Freezing one spin at a time: a lower bound for a 10-site piece of the triangular lattice in the attractive Hubbard model

The sites, with one orbital each, lie on a triangular grid:

 1   2   3   4   5
   6   7   8   9  10

The 17 nearest-neighbour bonds are 1–2–3–4–5, 6–7–8–9–10, 1–6, 2–6, 2–7, 3–7, 3–8, 4–8, 4–9, 5–9 and 5–10. The Hamiltonian is H = −t Σ hᵢⱼ + U Σ nᵢ↑nᵢ↓, where hᵢⱼ = Σσ (c†ᵢσ cⱼσ + h.c.) hops along a bond. Here t = 1 and U = −4, so energies are in units of t.

We bound E₀, the lowest energy of this finite lattice model with four electrons, from below using only 10×10 matrices.

Bounds are rounded outwards (lower ones down, upper ones up), unless marked “about”. Gaps and percentages come from the printed numbers.

The one-electron levels are −3.639, −2.651, −1.300, 0, 0.274, 0.662, 1.277, 1.377 and 2 (twice), so four free electrons close a shell below a gap of 1.351. Minimizing the one-body part and the interaction separately gives about −20.58. From above, the best determinant found gives −14.3601 and a Lanczos vector of spin 0 over 2025 determinants gives E₀ ≤ −15.2043, a correlation energy of 0.8442.

Every multiplet has a state with two electrons of each spin. Write H = H↑ + H↓, where H↑ has the up spins' one-body terms and half of the interaction. The down electrons don't move in H↑ (a Falicov–Kimball model), so its minimum is found by freezing them on two sites, lowering those by 2, and filling the lowest two levels. H↓ has the same minimum. There are 45 patterns, in 25 symmetry classes, and all were bounded in interval arithmetic in <0.01 s. These are the lowest eight and the highest two. A bond is cut if just one of its ends holds a frozen electron.

frozen on | equivalent patterns | bonds cut | moving electrons there | energy ≥
{2, 9} | 1 | 8 | 1.02 | −7.8341
{2, 4} | 2 | 8 | 1.02 | −7.7844
{4, 7} | 1 | 8 | 0.99 | −7.6966
{2, 5} | 2 | 7 | 0.96 | −7.6803
{2, 8} | 2 | 8 | 0.98 | −7.6644
{4, 6} | 2 | 7 | 0.97 | −7.6583
{3, 5} | 2 | 7 | 0.96 | −7.5604
{2, 7} | 2 | 6 | 0.75 | −7.5486
{1, 7} | 2 | 6 | 0.69 | −7.2625
{1, 10} | 1 | 4 | 0.70 | −7.1243

With {2, 9} frozen, the filled levels are −4.253 and −3.581, and the next is −1.520. No pattern cuts more than its eight bonds. Before rounding, the filled levels add up to the table's first energy, so E₀ ≥ 2×(−7.8341) = −15.6682. That closes 91% of the distance from −20.58 to the upper bound and leaves 55% of the correlation energy.

Nothing yet makes the frozen and the moving electrons share one density, as the two spins do at Sᶻ = 0 in any multiplet. Adding Σ wᵢ(nᵢ↑ − nᵢ↓) to H↑ and subtracting it from H↓ leaves H unchanged, and keeps the halves mirror images. A moving electron now pays wᵢ and a frozen one −wᵢ. The table gives mean densities per spin and site for the pattern above, each rounded on its own, and tuned values of w, with w₁ = 0.

equivalent sites | frozen | moving | trial state | w
1, 10 | 0 | 0.08 | 0.08 | 0
2, 9 | 1 | 0.51 | 0.31 | −0.46
3, 8 | 0 | 0.13 | 0.17 | −0.26
4, 7 | 0 | 0.15 | 0.25 | −0.4
5, 6 | 0 | 0.13 | 0.19 | −0.26

lowest patterns now | bonds cut | filled levels' sum ≥ | Σw over the pattern | energy ≥
{2, 9} | 8 | −8.5689 | −0.92 | −7.6489
{4, 6} | 7 | −8.3088 | −0.66 | −7.6488
{3, 5} | 7 | −8.1675 | −0.52 | −7.6475
{2, 4} | 8 | −8.5073 | −0.86 | −7.6473
{1, 8} | 6 | −7.9060 | −0.26 | −7.6460
{1, 6} | 3 | −7.9025 | −0.26 | −7.6425

So E₀ ≥ 2×(−7.6489) = −15.2978, and the gap shrinks by 80%, to 11% of the correlation energy. For other U and electron numbers N the same steps give:

U | N | a lowest pattern at w = 0 | bonds cut | E₀ ≥ | with tuned w | E₀ ≤ (determinant)
0.5 | 4 | {1, 10} | 4 | −12.475 | −12.384 | −12.365
2 | 4 | {1, 10} | 4 | −12.230 | −11.899 | −11.730
4 | 4 | {1, 10} | 4 | −12.012 | −11.462 | −10.894
8 | 4 | {1, 10} | 4 | −11.763 | −11.000 | −9.424
16 | 4 | {1, 10} | 4 | −11.542 | −10.675 | −7.963
−4 | 2 | {3} | 4 | −8.354 | −8.220 | −7.827
−4 | 6 | {2, 5, 8} | 11 | −20.957 | −20.756 | −18.919
−4 | 8 | {1, 4, 7, 10} | 12 | −25.272 | −24.758 | −23.013
−4 | 10 | {1, 3, 4, 7, 10} | 12 | −28.332 | −28.075 | −26.130